The ground-state spin of spins 1 on a square prism with all its sides capped

All 12 sites have spin s = 1. H = Σ J Sᵢ·Sⱼ over 28 bonds:
J = 3 on 1–9, 1–12, 2–9, 2–10, 3–10, 3–11, 4–11, 4–12, 5–9, 5–12, 6–9, 6–10, 7–10, 7–11, 8–11, 8–12
J = 1 on 1–2, 1–4, 1–5, 2–3, 2–6, 3–4, 3–7, 4–8, 5–6, 5–8, 6–7, 7–8
Without diagonalizing, which total spin from 0 to 12 has the least energy E(S)? M is the total Sᶻ.

Bounds are rounded outwards (lower ones down, upper ones up). Differences and the percentage come from the printed bounds.

Lieb–Mattis fails on the loop 1–2–9–1, with its 3 antiferromagnetic bonds. A best collinear state turns 9, 10, 11, 12 down and frustrates 12 bonds, for an energy −60 + 2×12 = −36 and |M| = 4.

S(A) sums the spins on the sites A, and a ⊗ b → c gives the sizes of two spins and of their sum. In a coupled state Sᵢ acts as gᵢS(A) (projection theorem), with g = 1 at first. Joining A to B adds the energy K times the product S(A)·S(B), where K = Σ J gᵢgⱼ over the bonds between them:
  Align S(1,2,5,6) to 4: g = 1/4, inner bonds 4×1×1 = 4.
  Align S(3,4,7,8) to 4: g = 1/4, inner bonds 4×1×1 = 4.
  Align S(10,12) to 2: g = 1/2.
  S(1,2,5,6) with S₉, 4 ⊗ 1 → 3: product (12 − 20 − 2)/2 = −5, K = 4×3×(1/4) = 3, energy −15; g scales by (20 − 5)/12 = 5/4 and −1/4.
  S(3,4,7,8) with S₁₁, 4 ⊗ 1 → 3: product (12 − 20 − 2)/2 = −5, K = 4×3×(1/4) = 3, energy −15; g scales by (20 − 5)/12 = 5/4 and −1/4.
  S(1,2,5,6,9) with S(3,4,7,8,11), 3 ⊗ 3 → 6: product (42 − 12 − 12)/2 = 9, K = 4×1×(5/16)×(5/16) = 25/64, energy 225/64; g scales by 1/2 and 1/2.
  S(1…9,11) with S(10,12), 6 ⊗ 2 → 4: product (20 − 42 − 6)/2 = −14, K = 8×3×(5/32)×(1/2) = 1.875, energy −26.25.
So min E ≤ 2×4 − 2×15 + 225/64 − 26.25 = −2863/64, with S = 4. A matrix-product state certifies E(4) ≤ −47.498. Any sector with a lower bound above that is out.

Split H − 12M into solvable pieces and their symmetry images, whose minima add up to a lower bound. M′ is a piece's own M:
  1.5 S₉·S(1,5) − 3M′ is least at 1 ⊗ 2 → 1: 1.5×(−3) − 3×1 = −7.5 [8 images]
  0.5 S(1,2,9)² − 2M′ is least at spin 1: 0.5×2 − 2×1 = −1 [8 images]
  0.25 S(1,5,9)² − M′ is least at spin 1: 0.25×2 − 1×1 = −0.5 [8 images]
Bonds in several pieces get their full J: 2×0.5 = 1 on 1–5; 1.5 + 1 + 0.5 = 3 on 1–9 (and bonds equivalent by symmetry). The pieces' fields total 2×3 + 2×2 + 2×1 = 12 on every site. Subtract the squares' s(s+1) terms, 36. The sum is −8×7.5 − 8×1 − 8×0.5 − 36 = −108, so at M = S, E(S) ≥ −108 + 12S. That reaches −47.498 at S ≈ 5.04, and excludes S ≥ 6.

A moment bound minimizes ⟨H⟩ requiring only ⟨O†O⟩ ≥ 0 for spin polynomials O of a given degree (at degree 3, scalars and vectors on connected sites), and that S² acts as S(S+1) in the moments used. Optimality adds two facts about a sector's lowest state: ⟨[H, Sᵢ·Sⱼ×Sₖ]⟩ = 0, and ⟨[O, [H, O]]⟩ ≥ 0 for O = Σ c Sᵢ·Sⱼ. Certified bounds on E(S) (costs are for S = 4), with a dash where one wasn't run:
S | multiplets | degree 1 (9 moments, <0.1 s) ≥ | degree 2 (189, 0.1 s) ≥ | + optimality (189, 0.4 s) ≥ | + degree 3 (1715, 8 s) ≥ | trial ≤
0 | 4213 | −60.001 | −45.743 | – | – | –
1 | 11,298 | −65.251 | −46.687 | – | – | –
2 | 15,026 | −68.143 | −47.598 | −47.509 | −46.541 | −46.199
3 | 14,938 | −70.197 | −48.029 | −47.974 | −47.320 | −47.208
4 | 12,078 | −71.474 | −47.768 | −47.705 | −47.515 | −47.498
5 | 8162 | −71.988 | −40.120 | −39.884 | −39.305 | −39.090
The spins not listed are already excluded.

Degree 1 removes none; degree 2 removes S = 0, 1 and 5; optimality removes none; degree 3 removes S = 2 and 3. E(4) is enclosed to 0.017 (0.036% of 47.498). So the ground state has S = 4, as the collinear state suggests. The lowest level of another spin lies between −47.32 + 47.498 = 0.178 and −47.208 + 47.515 = 0.307 higher.

Uncertified mean ⟨Sᶻᵢ⟩ at M = S = 4 in the last relaxation (trial state in brackets): 0.86 (0.86) on {1…8}, −0.71 (−0.72) on {9,10,11,12}. Over all sites they add up to M, apart from rounding.